Free energy of a mixed-spin Heisenberg cluster of six sites

Quantum spins a of size 5/2 and b, c, d, e, f of size 1/2 have H = ΣJ S·S′ = a·c + a·d + a·e + a·f − 2 (b·c + b·d). With ħ and Boltzmann's constant 1, bound F = −T ln Z at T = 1.

Bounds are rounded outwards (lower ones down, upper ones up), and the gaps between them come from the printed numbers.

There are 6 × 2⁵ = 192 states. With X = S(S + 1) = 35/4 and 3/4, the means mₙ of Hⁿ over them are m₁ = 0, m₂ = ΣJ²XX′/3 = (4×(3/4)×(35/4) + 2×4×(3/4)²)/3 = 41/4 and, with no triangles, m₃ = −ΣJ³XX′/6 = −(4×(3/4)×(35/4) − 2×8×(3/4)²)/6 = −23/8. Exact integer traces give the next ones as 8789/32, −3485/16, 1342017/128, −1956983/128.

Adding angular momenta, a·(c + d + e + f) ≥ −7 and −2 b·(c + d) ≥ −1, so H ≥ −8. Likewise a·(c + d + e + f) ≤ 5 and −2 b·(c + d) ≤ 2, so H ≤ 7.

Z/192 is the mean over the spectrum of φ(x) = exp(−x), whose derivatives alternate in sign. A Gauss, Radau or Lobatto rule replaces the spectrum by a few weighted nodes with the same first K moments. It fixes none, one or both of those two ends as nodes, and the others are the roots of an orthogonal polynomial. By Hermite's remainder it overestimates Z if it has a node at −8, and otherwise underestimates it.
K = 2: Radau gives (41/297) φ(−8) + (256/297) φ(41/32) ≈ 411.5 + 0.2, so F ≥ −11.278.
   Radau gives (196/237) φ(−41/28) + (41/237) φ(7) ≈ 3.576 + 0.0002, so F ≤ −6.531.
K = 3: Lobatto gives 0.07758 φ(−8) + 0.8150 φ(−59/366) + 0.1074 φ(7) ≈ 231.3 + 1.0 + 0.0001, so F ≥ −10.706.
   Gauss, from the roots of 164x² + 46x − 1681, gives 0.4781 φ(−3.345) + 0.5219 φ(3.064) ≈ 13.56 + 0.02, so F ≤ −7.866.
K = 4: Radau, from the roots of 67576x² − 153884x − 471205, gives 0.043552 φ(−8) + 0.6070 φ(−1.737) + 0.34945 φ(4.014) ≈ 129.8 + 3.4 + 0.006, so F ≥ −10.150.
   Radau, from the roots of 53416x² + 166216x − 326065, gives 0.29543 φ(−4.4756) + 0.6405 φ(1.364) + 0.06410 φ(7) ≈ 25.953 + 0.164 + 6×10⁻⁵, so F ≤ −8.520.
K = 5: Lobatto, from the roots of x² + 0.5618x − 6.515, gives 0.029262 φ(−8) + 0.4299 φ(−2.849) + 0.4938 φ(2.287) + 0.04705 φ(7) ≈ 87.23 + 7.42 + 0.05 + 4×10⁻⁵, so F ≥ −9.809.
   Gauss, from the roots of x³ + 0.659445x² − 26.6108x − 3.88431, gives 0.174448 φ(−5.42914) + 0.6147 φ(−0.1456) + 0.2109 φ(4.915) ≈ 39.77 + 0.71 + 0.002, so F ≤ −8.958.
K = 6: Radau, from the roots of x³ − 2.9014x² − 18.502x + 20.945, gives 0.022070 φ(−8) + 0.30506 φ(−3.678) + 0.53849 φ(1.025) + 0.13438 φ(5.554) ≈ 65.79 + 12.07 + 0.19 + 0.0005, so F ≥ −9.615.
   Radau, from the roots of x³ + 4.6241x² − 14.274x − 28.085, gives 0.10256 φ(−6.1962) + 0.4965 φ(−1.483) + 0.3637 φ(3.056) + 0.03722 φ(7) ≈ 50.34 + 2.19 + 0.02 + 3×10⁻⁵, so F ≤ −9.219.

Twenty traces took 0.01 s. Gaps are relative to −T ln 192 − F, which is 4.17 at the last row's midpoint, and some odd K are skipped.
K | F ≥ | F ≤ | gap
6 | −9.615 | −9.219 | 9.5%
7 | −9.505 | −9.337 | 4.0%
8 | −9.458 | −9.394 | 1.5%
9 | −9.440 | −9.418 | 0.53%
10 | −9.4302 | −9.4235 | 0.16%
12 | −9.42741 | −9.42692 | 0.012%
14 | −9.427247 | −9.427229 | 0.00043%
15 | −9.4272430 | −9.4272394 | 8.6×10⁻⁵%

The susceptibility has χT = tr M²e^(−H/T)/Z, with M = ΣSᶻ. The same rules bound that trace, on the spectrum weighted by M², and it is divided by the opposite bound on Z. The mean of M² over all states is ΣX/3 = 25/6, that of M²H is (2/9)ΣJXX′ = 16/3, and higher powers of H give 41, 5665/48, 192649/192, 733079/192. With K = 12:
T | F ≥ | F ≤ | χT ≥ | χT ≤
4 | −22.314 | −22.313 | 2.865 | 2.866
2 | −12.977 | −12.976 | 1.873 | 1.874
1 | −9.428 | −9.426 | 0.919 | 0.921
1/2 | −8.39 | −8.35 | 0.38 | 0.46
1/4 | −8.13 | −7.98 | 0.06 | 0.55